Uncertainty principles compared for a quartic potential on the half-line

(a) A particle on the half-line x > 0, with ψ(0) = 0, has H = −d²/dx² + V with V = 4x⁴ + x³ − 4x (ħ²/2m = 1). E₀ is its lowest energy. Find which inequalities for the kinetic energy T bound E₀, and how well.
(b) As in (a), with V = 4x⁴ + x³ − 9x.

Bounds are rounded outwards (lower ones down, upper ones up). Gaps and percentages come from the rounded numbers as printed.

(a) Writing ψ = xf(x) makes f a radial function in 3 dimensions, with ∇²f = f″ + 2f′/x and weight x².

The radial field x^q has divergence (q + 2)x^(q − 1), so Cauchy–Schwarz gives 4T⟨x^(2q)⟩ ≥ (q + 2)²⟨x^(q − 1)⟩². The power means ⟨x^k⟩^(1/k) grow with k.

Hardy, q = −1. T ≥ (1/4)⟨1/x²⟩, so H ≥ U = 4x⁴ + x³ − 4x + 1/(4x²), and
  x²(U + 935/864) = 4x⁶ + x⁵ − 4x³ + 935x²/864 + 1/4 = (x − 2/3)²(4x⁴ + 19x³/3 + 20x²/3 + 56x/27 + 395/1296) + (167/288)(x − 4/9)² ≥ 0
gives E₀ ≥ −935/864 > −1.09.

Coulomb, q = 0. With s = 1/⟨1/x⟩, T ≥ 1/s². But ⟨x⟩ ≥ s points the wrong way for −4x, so the minimum of 4s⁴ + s³ − 4s + 1/s², about 0.4644, is not shown to be a bound.

Heisenberg, q = 1. With s = √⟨x²⟩, T ≥ 9/(4s²), while ⟨x⁴⟩ ≥ s⁴, ⟨x³⟩ ≥ s³ and ⟨x⟩ ≤ s. So ⟨H⟩ ≥ F = 4s⁴ + s³ − 4s + 9/(4s²), and
  s²(F − 7/3) = 4s⁶ + s⁵ − 4s³ − 7s²/3 + 9/4 = (s − 5/6)²(4s⁴ + 23s³/3 + 10s² + 793s/108 + 1837/648) + (1/8)(s − 485/324)² + 1043/839808 ≥ 0
gives E₀ ≥ 7/3 > 2.33.

Upper bound. The mean energy of any trial state is at least E₀. The state f = e^(−a²x²/2) has ⟨xⁿ⁺²⟩/⟨xⁿ⟩ = (n + 3)/(2a²) and ⟨x⟩ = 2/(√π·a), and kinetic energy 3a²/2. So ⟨H⟩ = 3a²/2 + 15/a⁴ + 4/(√π·a³) − 8/(√π·a), which has a minimum near a = 1.61, and a = 5/3 gives E₀ ≤ 25/6 + 243/125 + 108/(125√π) − 24/(5√π) < 3.90.

So 2.33 ≤ E₀ ≤ 3.90, a gap of 29% of the zero-point energy (5.39). Numerically (uncertified) E₀ ≈ 3.713. On the same scale the lower bounds −1.09 and 2.33 miss it by 89% and 26%, and the upper by 3.5%.

(b) Hardy, q = −1. T ≥ (1/4)⟨1/x²⟩, so H ≥ U = 4x⁴ + x³ − 9x + 1/(4x²), and
  x²(U + 47/10) = 4x⁶ + x⁵ − 9x³ + 47x²/10 + 1/4 = x(x − 4/5)²(4x³ + 37x²/5 + 232x/25 + 139/125) + (27/50)(x − 2/3)² + 26x/3125 + 1/100 ≥ 0
gives E₀ ≥ −47/10 = −4.7.

Coulomb, q = 0. With s = 1/⟨1/x⟩, T ≥ 1/s². But ⟨x⟩ ≥ s points the wrong way for −9x, so the minimum of 4s⁴ + s³ − 9s + 1/s², about −3.564, is not shown to be a bound.

Heisenberg, q = 1. With s = √⟨x²⟩, T ≥ 9/(4s²), while ⟨x⁴⟩ ≥ s⁴, ⟨x³⟩ ≥ s³ and ⟨x⟩ ≤ s. So ⟨H⟩ ≥ F = 4s⁴ + s³ − 9s + 9/(4s²), and
  s²(F + 2) = 4s⁶ + s⁵ − 9s³ + 2s² + 9/4 = (s − 11/12)²(4s⁴ + 25s³/3 + 143s²/12 + 7776s/1331 + 324/121) + 1543s³/574992 + 4129s²/209088 ≥ 0
gives E₀ ≥ −2.

Upper bound. The state f = e^(−a²x²/2) has ⟨xⁿ⁺²⟩/⟨xⁿ⟩ = (n + 3)/(2a²) and ⟨x⟩ = 2/(√π·a), and kinetic energy 3a²/2. So ⟨H⟩ = 3a²/2 + 15/a⁴ + 4/(√π·a³) − 18/(√π·a), which has a minimum near a = 1.51, and a = 3/2 gives E₀ ≤ 27/8 + 80/27 + 32/(27√π) − 12/√π < 0.24.

So −2.00 ≤ E₀ ≤ 0.24, a gap of 45% of the zero-point energy (4.99). Numerically (uncertified) E₀ ≈ −0.078. On the same scale the lower bounds −4.70 and −2.00 miss it by 93% and 39%, and the upper by 6.4%.